Delsarte–Yudin and Cohn–Woo three-point bounds for 48 particles on the sphere S¹⁴ with the Riesz repulsion 1/r⁸

N = 48 classical particles lie on the unit sphere in ℝ¹⁵, and r is the chord between two. The energy E sums 1/r⁸ over all 1128 pairs, and E₀ is its minimum.

Bounds are rounded outwards (lower ones down, upper ones up). The percentages that pairs and triples leave or close come from the printed bounds.

With t = x·y = 1 − r²/2, a pair has f(t) = 1/(2 − 2t)⁴. The zonal polynomials of S¹⁴ are P₁ = t, P₂ = (15t² − 1)/14, P₃ = (17t³ − 3t)/14, P₄ = (323t⁴ − 102t² + 3)/224, … By the addition theorem, each structure factor S_k = 1 + (1/24) Σ_pairs P_k(t) is a sum of squares. For h = Σ c_k P_k,
E = 1152 c₀ − 24 h(1) + Σ_pairs (f − h) + 24 Σ_(k≥1) c_k S_k,
so E₀ ≥ 1152 c₀ − 24 h(1) if h ≤ f and c₁, c₂, … ≥ 0.

Where should h touch f? The uniform moments are ⟨t^j⟩ = 0, 1/15, 0, 1/85, … If S₁ to S_m vanished, a particle's 47 partners would have Σ t^j = 48⟨t^j⟩ − 1 = −1, 11/5, −1, −37/85, … up to j = m. Rule m, the Gauss or Radau quadrature for these sums, puts w partners at each root t of a polynomial. As f's derivatives are nonnegative, its Hermite interpolant there is an h ≤ f. Each has c_k ≥ 0, and proves E₀ ≥ 24 Σ w f. The last column is the rule's own 1 + Σ w P_(m+1)(t), which no real configuration can make negative. All entries are calculated from the unrounded t and w.
m | polynomial | t (w) | f(t) | lower bound | S_(m+1)
1 | 47t + 1 | −0.021 (47) | 0.05745 | 64.8 | −2.3
2 | (t + 1)(115t − 3) | −1 (2.17), 0.026 (44.83) | 0.003906, 0.06947 | 74.9 | −1.4
3 | 80t² + 35t − 3 | −0.511 (7.62), 0.073 (39.38) | 0.01199, 0.08478 | 82.33 | 1.4
At m = 4, the rule has a root outside (−1, 1). Rule 3 has S₅ = 1.3, S₆ = 0.83, S₇ = 0.94, S₈ = 1.0, S₉ = 1.0, and nothing negative up to k = 16, so by duality those degrees add nothing.

For an explicit h of degree 3, round the nodes to −0.5, −0.5, 0.1, 0.1 (doubled where h is tangent). Calculated unrounded and shown to 5 decimals, f's divided differences are
order 0: 0.01235, 0.01235, 0.09526, 0.09526
order 1: 0.03292, 0.13819, 0.42338
order 2: 0.17545, 0.47531
order 3: 0.49977
h = 0.01235 + 0.03292(t + 0.5) + 0.17545(t + 0.5)² + 0.49977(t + 0.5)²(t − 0.1)
= 0.06017 + 0.28334t + 0.62524t² + 0.49977t³
= 0.10186 + 0.37153 P₁ + 0.58356 P₂ + 0.41158 P₃.
Here f − h = (t + 0.5)²(t − 0.1)² f⁽⁴⁾(ξ)/24 ≥ 0, h(1) = 1.46853 and E₀ ≥ 82.0.

Could real particles follow rule 3? Call its shells A, B. The polynomials ℓ_a = Σ ℓ_ak P_k that are 1 on shell a and 0 on the others are 0.1256 − 1.7115 P₁, 0.8744 + 1.7115 P₁. Sums of their products would be uniform averages, so a pair in shell c, at t, would carry 48 Σ ℓ_ak ℓ_bk P_k(t)/n_k − ℓ_a(1)δ_bc − ℓ_b(1)δ_ac triangles with the other sides a and b, where n_k = 1, 15 counts harmonics. The table uses the unrounded t and ℓ.
ab on c | Gram determinant | count
AA on A | −0.05 | −0.86
AB on A | 0.511 | 7.475
BB on A | 0.723 | 31.909
AA on B | 0.511 | 1.445
AB on B | 0.723 | 6.17
BB on B | 0.985 | 32.214
The count is negative for AA on A. About one particle, each of its B partners would see others at azimuthal cosines −0.519 (×6.17), 0.068 (×32.214), so (from the unrounded values) their structure factors on S¹³ would start 0, 0, 0.18, 1.36, 1.28, 0.83.

For three distinct particles x, y, z let u = x·y, v = x·z, p = y·z − uv and q = (1 − u²)(1 − v²). The zonal polynomials of the azimuths about x become Q₀ = 1, Q₁ = p, Q₂ = (14p² − q)/13, Q₃ = (16p³ − 3pq)/13, Q₄ = (96p⁴ − 32p²q + q²)/65, Q₅ = (24p⁵ − 12p³q + pq²)/13, … Averaged over triples, M_k[i, j] = 46⟨u^i v^j Q_k⟩ + ⟨u^(i+j) (1 − u²)^k⟩ is positive semidefinite, by the same addition theorem, and the Gram determinant requires q ≥ p². A semidefinite program adds this up to total degree D, and interval arithmetic verifies its bound.
D | moments | nearest shells t (w) with w > 0.06, uncertified | lower bound | seconds
6 | 22 | −1 (0.1), −0.5 (7.5), −0.01 (4.7), 0.08 (34.7) | 82.67 | 0.2
8 | 40 | −0.65 (2.3), −0.38 (6.8), 0.08 (37.5), 0.34 (0.4) | 84.37 | 0.7
10 | 66 | −0.77 (0.4), −0.49 (6.2), −0.14 (6.4), 0.09 (33.3), 0.26 (0.6) | 84.817 | 0.4
12 | 101 | −0.5 (6.8), −0.33 (0.9), 0.002 (18), 0.13 (21.2) | 84.916 | 3.6
14 | 146 | −0.54 (2), −0.47 (5.3), −0.08 (3.1), 0.03 (18.4), 0.14 (18.1) | 84.920 | 15
16 | 203 | −1 (0.1), −0.5 (7), −0.25 (0.3), 0.0004 (20.2), 0.14 (19.4) | no gain | 28

The best of 1000 numerical descents has, numerically, 4 kinds of site (16 + 12 + 12 + 8), with t from −0.607 to 0.234. Its verified energy gives 84.920 ≤ E₀ ≤ 85.755. Pairs alone leave 4.0% of the upper bound. Triples close 9.9% of that at D = 6, 59.6% at D = 8, 72.6% at D = 10, 75.5% at D = 12, 75.6% at D = 14 and 75.6% at D = 16, leaving 0.97%.

At D = 8 the gain over pairs (uncertified) falls to 33% without M₀, 22% without M₁ and 71% without M₂. It stays above 95% without any one of q ≥ p², M₃ and M₄. At D = 14, S₁ to S₅ are 0, 0.0071, 0.13, 1.4, 1.2 in the relaxed optimum (where 0 means under 10⁻⁴) and 8.3×10⁻⁵, 0.0042, 0.12, 1.4, 1.2 in the trial. On the trial, the certificate's slack comes from penalized triangles (72%), M₂ (14%), M₁ (9%) and smaller terms (5%). No pair's slack can exceed the gap, so interval bounds on it show that a ground state has every r ≥ 0.73.